Positive kernels for the spin-½ chain with XX couplings (1/3)^(r − 1) and short-range XX bonds

Each site n ∈ ℤ has a spin Sₙ of length ½ (ħ = 1), and

H = Σₙ Σᵣ J(r) (SˣₙSˣₙ₊ᵣ + SʸₙSʸₙ₊ᵣ) + Σₙ [0.5 (SˣₙSˣₙ₊₁ + SʸₙSʸₙ₊₁)],

with J(r) = (1/3)^(r − 1) for every r ≥ 1. Bound the ground-state energy per site, e, with no cut-off on the range.

Bounds are rounded outwards (lower ones down, upper ones up), and each term of a lower bound, such as the self-energy, is rounded down. Gaps and percentages come from the printed numbers.

For a block of ℓ adjacent spins with total spin T, let Q(ℓ) = (Tˣ)² + (Tʸ)² ≥ 0. Summed over positions, it holds each pair at distance r < ℓ with weight 2(ℓ − r), and each [(Sˣₙ)² + (Sʸₙ)²] with weight ℓ. Since J = 1, 1/3, 1/9, 1/27, 1/81, 1/243, … is convex, the numbers a(ℓ) = [J(ℓ − 1) − 2J(ℓ) + J(ℓ + 1)]/2 are positive: a(4) = 2/81, a(5) = 2/243, a(6) = 2/729, a(7) = 2/2187, …. Per site, the sum of a(ℓ)Q(ℓ) over ℓ ≥ 4 is ½G(0) [(Sˣₙ)² + (Sʸₙ)²] + Σᵣ G(r) [SˣₙSˣₙ₊ᵣ + SʸₙSʸₙ₊ᵣ], where G equals J for r ≥ 3 and continues inwards along a straight line, G(2) = 5/27, G(1) = 7/27 and G(0) = 1/3. G is called a positive kernel because this operator is nonnegative. Odd blocks have half-integer spin and Q ≥ 1/2, so it is even at least (1/2)[a(5) + a(7) + …] ≥ 0.0046.

Taking that operator out of H leaves J − G = 20/27 at r = 1 and 4/27 at r = 2, the short-range terms, and the self-energy −(1/6) [(Sˣₙ)² + (Sʸₙ)²] = −1/12. Apart from that constant, this is the sum of the translates of

K = (67/108) (Sˣ₁Sˣ₂ + Sʸ₁Sʸ₂ + Sˣ₂Sˣ₃ + Sʸ₂Sʸ₃) + (4/27) (Sˣ₁Sˣ₃ + Sʸ₁Sʸ₃),

and so at least K's lowest level per site. The sectors of K begin at (8 − √9042)/216 ≈ −0.4032 for total Sᶻ = ±½ (3 states) and 0 for ±3/2 (1). So e ≥ −0.4032 − 0.0834 + 0.0046 = −0.482.

A matrix-product state of bond dimension 24, with blocks of over 49 spins bounded piecewise by Cauchy–Schwarz, gives e ≤ −0.428. It has ⟨Q(4)⟩ = 0.51, ⟨Q(5)⟩ = 0.66, ⟨Q(6)⟩ = 0.62, ⟨Q(7)⟩ = 0.75 and ⟨Q(12)⟩ = 0.90. Its Σ a(ℓ)[⟨Q(ℓ)⟩ − min Q(ℓ)] over 4 ≤ ℓ ≤ 49 is 0.016, which is 30% of the gap from −0.428 down to −0.482.

Using only blocks with ℓ ≥ 6 gives G(0), …, G(4) ≈ 0.0535, 0.0453, 0.0370, 0.0288, 0.02058, so J − G ≈ 0.9547, 0.2963, 0.0823, 0.0165. Sharing each remaining term unevenly among its copies on five spins gives

K = 0.28 (Sˣ₁Sˣ₂ + Sʸ₁Sʸ₂) + 0.44735 (Sˣ₂Sˣ₃ + Sʸ₂Sʸ₃) + 0.44735 (Sˣ₃Sˣ₄ + Sʸ₃Sʸ₄) + 0.28 (Sˣ₄Sˣ₅ + Sʸ₄Sʸ₅) + 0.12 (Sˣ₁Sˣ₃ + Sʸ₁Sʸ₃) + 0.0563 (Sˣ₂Sˣ₄ + Sʸ₂Sʸ₄) + 0.12 (Sˣ₃Sˣ₅ + Sʸ₃Sʸ₅) + 0.04115 (Sˣ₁Sˣ₄ + Sʸ₁Sʸ₄) + 0.04115 (Sˣ₂Sˣ₅ + Sʸ₂Sʸ₅) + 0.0165 (Sˣ₁Sˣ₅ + Sʸ₁Sʸ₅).

The sectors of K begin at −0.43743 for total Sᶻ = ±½, −0.312 for ±3/2 and 0 for ±5/2. So e ≥ −0.4375 − 0.0134 (self-energy) + 0.0005 (odd blocks) − 0.0001 (rounding of the couplings) = −0.4505.

Below, couplings that fit in a cluster are bounded by minimizing over density matrices with equal left and right marginals. The longer ones are each set to their least value, −0.5 J(r), or absorbed in a kernel that equals J at those distances. It is the straight line, or an optimized one that may hold any squares of weighted sums of 25 adjacent spins and reweight the odd blocks. A gap is the distance to −0.428 as a fraction of |e| ≈ 0.428.

spins | ΣJ beyond the cluster | bond by bond | gap | straight line | gap | optimized | gap | its time
3 | 0.17 | −0.537 | 25% | −0.482 | 13% | −0.481 | 12% | 0.1 s
4 | 0.056 | −0.521 | 22% | −0.480 | 12% | −0.480 | 12% | 0.1 s
5 | 0.019 | −0.457 | 6.8% | −0.4503 | 5.2% | −0.450 | 5.1% | 0.1 s
6 | 0.0062 | −0.455 | 6.3% | −0.450 | 5.1% | −0.450 | 5.1% | 0.2 s
7 | 0.0021 | −0.441 | 3.0% | −0.441 | 3.0% | −0.441 | 3.0% | 0.3 s
8 | 0.00069 | −0.441 | 3.0% | −0.441 | 3.0% | −0.441 | 3.0% | 3 s

Altogether −0.441 ≤ e ≤ −0.428. The lower bound comes from the table's optimized entry for eight spins, by a separate certificate that is not printed. On eight spins the treatment of the far bonds hardly matters. The kernels there, and the uncertified means of SˣₙSˣₙ₊ᵣ + SʸₙSʸₙ₊ᵣ, are:

r | J | straight-line G | optimized G | mean with the optimized G | in the trial state
0 | – | 0.00290 | 0.00328 | – | –
1 | 1.0 | 0.00259 | 0.00285 | −0.324 | −0.316
2 | 0.33 | 0.00229 | 0.00256 | 0.181 | 0.171
3 | 0.11 | 0.00198 | 0.00217 | −0.167 | −0.142
4 | 0.037 | 0.00168 | 0.00185 | 0.149 | 0.114
5 | 0.012 | 0.00137 | 0.00152 | −0.167 | −0.102
6 | 0.0041 | 0.00107 | 0.00116 | 0.181 | 0.089
7 | 0.0014 | 0.00076 | 0.00084 | −0.324 | −0.082